Ternary alloy on the square lattice: how to share the energy among clusters

The infinite square lattice consists of the integer points (x, y), with metric R² = x² + y². Each site holds an atom X, Y or Z. An X or Y has the energy −μ, and a pair of them has V, labelled by its symmetry class and species. Z has no energy.

class | R² | example | pairs per site
1 | 1 | (0,0) to (1,0) | 2

Bound the ground-state energy per site, E₀, for (V₁_XX, V₁_YY, V₁_XY, μ_X, μ_Y) = (3, 3, 2, 7, 5), (6, 6, −1, 8, 1) and (5, 2, 5, 1, 3).

With θ and P the fractions of sites and of ordered pairs that hold those species, the energy per site is E = 2V₁_XX P₁_XX + 2V₁_YY P₁_YY + 4V₁_XY P₁_XY − μ_X θ_X − μ_Y θ_Y. If a cluster's energy ε averages to E over its symmetry images, then E₀ ≥ min ε. Equal shares divide each coefficient by the number of such terms in the cluster. Optimized shares, from a linear program, move weight between terms that are congruent under the lattice's symmetries. Consistent marginals also allow differences of congruent products that are not in H, which average to zero too. Every bound is checked exactly on all states. The clusters need not be nested, and a site's letter also stands for its value.

sites | cluster | terms in θ_X, θ_Y, P₁_XX, P₁_YY, P₁_XY | states up to symmetry
4 | a (0,0), b (1,0), c (0,1), d (1,1) | 4, 4, 4, 4, 8 | 21
5 | a (0,−1), b (−1,0), c (0,0), d (1,0), e (0,1) | 5, 5, 4, 4, 8 | 63
6 | a (0,0), b (1,0), c (2,0), d (0,1), e (1,1), f (2,1) | 6, 6, 7, 7, 14 | 216
7 | a (0,0), b (1,0), c (0,1), d (1,1), e (2,1), f (1,2), g (2,2) | 7, 7, 8, 8, 16 | 648

The 4-site cluster can be checked by hand. The table below lists its states up to symmetry, with their sums of the terms in θ_X, θ_Y, P₁_XX, P₁_YY, P₁_XY, and their energies.
For (3, 3, 2, 7, 5), equal shares for (θ_X, θ_Y, P₁_XX, P₁_YY, P₁_XY) are (−7/4, −5/4, 3/2, 3/2, 1), which gives ε₁ ≥ −7/2.
For (6, 6, −1, 8, 1), equal shares are (−2, −1/4, 3, 3, −1/2), which gives ε₂ ≥ −13/2.
For (5, 2, 5, 1, 3), equal shares are (−1/4, −3/4, 5/2, 1, 5/2), which gives ε₃ ≥ −3/2.

abcd | sums of its terms | 4ε₁ | 4ε₂ | 4ε₃
ZZZZ | 0, 0, 0, 0, 0 | 0 | 0 | 0
ZZZX | 1, 0, 0, 0, 0 | −7 | −8 | −1
ZZZY | 0, 1, 0, 0, 0 | −5 | −1 | −3
ZZXX | 2, 0, 1, 0, 0 | −8 | −4 | 8
ZZXY | 1, 1, 0, 0, 1 | −8 | −11 | 6
ZZYY | 0, 2, 0, 1, 0 | −4 | 10 | −2
ZXXZ | 2, 0, 0, 0, 0 | −14 | −16 | −2
ZXXX | 3, 0, 2, 0, 0 | −9 | 0 | 17
ZXXY | 2, 1, 0, 0, 2 | −11 | −21 | 15
ZXYZ | 1, 1, 0, 0, 0 | −12 | −9 | −4
ZXYX | 2, 1, 1, 0, 1 | −9 | −7 | 15
ZXYY | 1, 2, 0, 1, 1 | −7 | 0 | 7
ZYYZ | 0, 2, 0, 0, 0 | −10 | −2 | −6
ZYYX | 1, 2, 0, 0, 2 | −9 | −14 | 13
ZYYY | 0, 3, 0, 2, 0 | −3 | 21 | −1
XXXX | 4, 0, 4, 0, 0 | −4 | 16 | 36
XXXY | 3, 1, 2, 0, 2 | −6 | −5 | 34
XXYY | 2, 2, 1, 1, 2 | −4 | 2 | 26
XYYX | 2, 2, 0, 0, 4 | −8 | −26 | 32
XYYY | 1, 3, 0, 2, 2 | −2 | 9 | 18
YYYY | 0, 4, 0, 4, 0 | 4 | 44 | 4

For (3, 3, 2, 7, 5), take species X where x + y ≡ 0 mod 2; otherwise species Z (2-site √2×√2 cell). Its moments (θ_X, θ_Y, P₁_XX, P₁_YY, P₁_XY) are (1/2, 0, 0, 0, 0), so E₀ ≤ −7/2. The table gives a lowest state of each cluster under equal shares, and its lower bounds. Gaps, in brackets, are relative to the ordering energy (a uniformly random configuration’s energy minus this one’s), −16/9 + 7/2 = 31/18. Consistent marginals gain nothing over optimized shares on these clusters. An entry “same” repeats the bound to its left.

sites | lowest state | equal | optimized
4 | ZXXZ | −7/2 | same
5 | XXZXX | −28/5 (122%) | −7/2
6 | ZXZXZX | −7/2 | same
7 | ZXXZXXZ | −4 (29%) | −7/2

So E₀ = −7/2. On 5 sites equal shares pick XXZXX, which, averaged over the cluster's symmetries, gives ⟨cˣ⟩ = 0 but ⟨aˣ⟩ = 1 (aˣ is 1 if a holds X, and otherwise 0), although these are congruent.

For (6, 6, −1, 8, 1), take species Y where x + y ≡ 0 mod 2; otherwise species X (2-site √2×√2 cell). Its moments are (1/2, 1/2, 0, 0, 1/2), so E₀ ≤ −13/2. Gaps, in brackets, are relative to the ordering energy, −7/9 + 13/2 = 103/18. Consistent marginals gain nothing over optimized shares on these clusters.

sites | lowest state | equal | optimized
4 | XYYX | −13/2 | same
5 | XXYXX | −43/5 (37%) | −13/2
6 | XYXYXY | −13/2 | same
7 | YXXYXXY | −7 (8.7%) | −13/2

So E₀ = −13/2. On 5 sites equal shares pick XXYXX, which gives ⟨aˣcʸ⟩ = 1 but ⟨aʸcˣ⟩ = 0.

For (5, 2, 5, 1, 3), take species Y where x + y ≡ 0 mod 2; otherwise species Z (2-site √2×√2 cell). Its moments are (0, 1/2, 0, 0, 0), so E₀ ≤ −3/2. Gaps, in brackets, are relative to the ordering energy, 22/9 + 3/2 = 71/18. Consistent marginals gain nothing over optimized shares on these clusters.

sites | lowest state | equal | optimized
4 | ZYYZ | −3/2 | same
5 | YYZYY | −12/5 (23%) | −3/2
6 | ZYZYZY | −3/2 | same
7 | ZYYZYYZ | −12/7 (5.4%) | −3/2

So E₀ = −3/2. On 5 sites equal shares pick YYZYY, which gives ⟨cʸ⟩ = 0 but ⟨aʸ⟩ = 1.

The linear programs for the two largest clusters took 0.09 s on 6 sites and 0.2 s on 7 sites.